The second electron miniband of a CdTe/CdMgTe superlattice with six layers in 12.7 nm

At zero in-plane momentum, an electron's envelope u(z) has H = −(d/dz) p (d/dz) + V, with p = (38.1/m) meV nm² for a relative mass m. These model layers repeat without end:

layer | material | d (nm) | V (meV) | m
1 | Cd0.7Mg0.3Te | 1.2 | 360 | 0.12
2 | CdTe | 3 | 0 | 0.1
3 | Cd0.7Mg0.3Te | 0.8 | 360 | 0.12
4 | CdTe | 3.5 | 0 | 0.1
5 | Cd0.7Mg0.3Te | 1.2 | 360 | 0.12
6 | CdTe | 3 | 0 | 0.1

Enclose miniband 2 for all Bloch vectors, in meV.

All bounds are rounded outwards (lower ones down, upper ones up). Widths, gaps and percentages come from the printed bounds.

A free (Neumann) cut lets u jump, so it can only lower the levels. A hard (Dirichlet) one forces u = 0, and can only raise them. Neither leaves any dependence on the Bloch vector. Cutting all six interfaces leaves boxes with levels V + p(jπ/d)², from j = 0 if free and j = 1 if hard. Here p ≈ 317.5, 381, 317.5, 381, 317.5, 381 and pπ²/d² ≈ 2176, 418, 4896, 307, 2176, 418. Rounded outwards, the free levels start 0, 0, 0 and the hard ones 307, 418, 418.

Cutting through the middles of layers 1, 3 and 5 leaves three wells.

between layers | lowest free levels ≥ | lowest hard levels ≤
1 and 3 | 74.0, 394.3 | 225.8
3 and 5 | 63.5, 325.9 | 179.1, 720.9
5 and 1 | 83.3 | 207.0, 836.2

Sorted, these put miniband 2 in [74.0, 207.0] and miniband 3 above 83.3, which doesn't separate them.

Each level is certified by a count. A layer's solution with end values u and w gives ⟨H − E⟩ = a(u² + w²) − 2buw, where q = √(|E − V|/p), a = pq cot qd and b = pq/sin qd (hyperbolic if E < V). Adding these forms gives an exact Schur complement, a cyclic matrix in which neighbouring interfaces couple by −b (the last by +b if u is antiperiodic). So the levels below E number Σ ⌊qd/π⌋, over layers with E > V, plus that matrix's negative pivots (Wittrick–Williams).

By Floquet theory the bottom of miniband 2 is the second antiperiodic level. At E = 103.1, with p and q unrounded in the later columns:

layer | E − V | q | qd | a | b
1 | −256.9 | 0.8995 | 1.079 | 360.155 | 219.421
2 | 103.1 | 0.5202 | 1.561 | 2.023 | 198.205
3 | −256.9 | 0.8995 | 0.720 | 463.128 | 364.584
4 | 103.1 | 0.5202 | 1.821 | −50.584 | 204.548
5 | −256.9 | 0.8995 | 1.079 | 360.155 | 219.421
6 | 103.1 | 0.5202 | 1.561 | 2.023 | 198.205

From the interface before layer 1, the diagonal is 362.178, 362.178, 465.151, 412.544, 309.571, 362.178 and the corner entry 198.205. These rounded entries have pivots 362, 229, 294, −39.9, 1358, 0.084, of the same signs as the exact ones, so the count is 0 + 1 = 1 and the bottom is above 103.1.

The top of miniband 2 is the second periodic level. At E = 145.5:

layer | E − V | q | qd | a | b
1 | −214.5 | 0.8219 | 0.986 | 345.29 | 226.10
2 | 145.5 | 0.6180 | 1.854 | −68.50 | 245.21
3 | −214.5 | 0.8219 | 0.658 | 452.49 | 369.65
4 | 145.5 | 0.6180 | 2.163 | −158.36 | 283.75
5 | −214.5 | 0.8219 | 0.986 | 345.29 | 226.10
6 | 145.5 | 0.6180 | 1.854 | −68.50 | 245.21

From the interface before layer 1, the diagonal is 276.79, 276.79, 383.99, 294.13, 186.93, 276.79 and the corner entry −245.21. These rounded entries have pivots 277, 92.1, −269, 802, 86.6, −1.0, of the same signs as the exact ones, so the count is 0 + 2 = 2 and the top is below 145.5.

Bisecting on the same count gives the levels for each choice of cut:

cut at | bottom ≥ | top ≤ | excess over the last row's width | time
every interface | 0 | 418 | 887% | –
every barrier | 74.0 | 207.0 | 214% | 0.2 s
middle of layer 1 only | 101.5 | 154.5 | 25% | 42 ms on average
middle of layer 2 only | 96.8 | 145.6 | 15% | –
middle of layer 3 only | 87.2 | 152.1 | 53% | –
middle of layer 4 only | 88.4 | 153.9 | 55% | –
middle of layer 5 only | 98.3 | 146.2 | 13% | –
middle of layer 6 only | 102.6 | 155.8 | 26% | –
no cut | 103.10 | 145.45 | – | 53 ms

The free cut in layer 3 loses about 16 at the bottom. Adding γu² just after it and subtracting γu² just before it changes nothing in the uncut crystal, but makes the bound 102.17 at γ = −280, 103.10 at γ = −560 and 102.74 at γ = −1100 meV nm. These γ are chosen from the uncut crystal's edge state, as about half, once and twice its p(du/dz)/u ≈ −556 there.

With no cut, the bottom is also at most 103.11 and the top at least 145.44, so the width lies in [42.33, 42.35]. Miniband 1 ends in [84.02, 84.03], so the gap below lies in [19.07, 19.09]. Miniband 3 starts in [157.92, 157.93], so the gap above lies in [12.47, 12.49].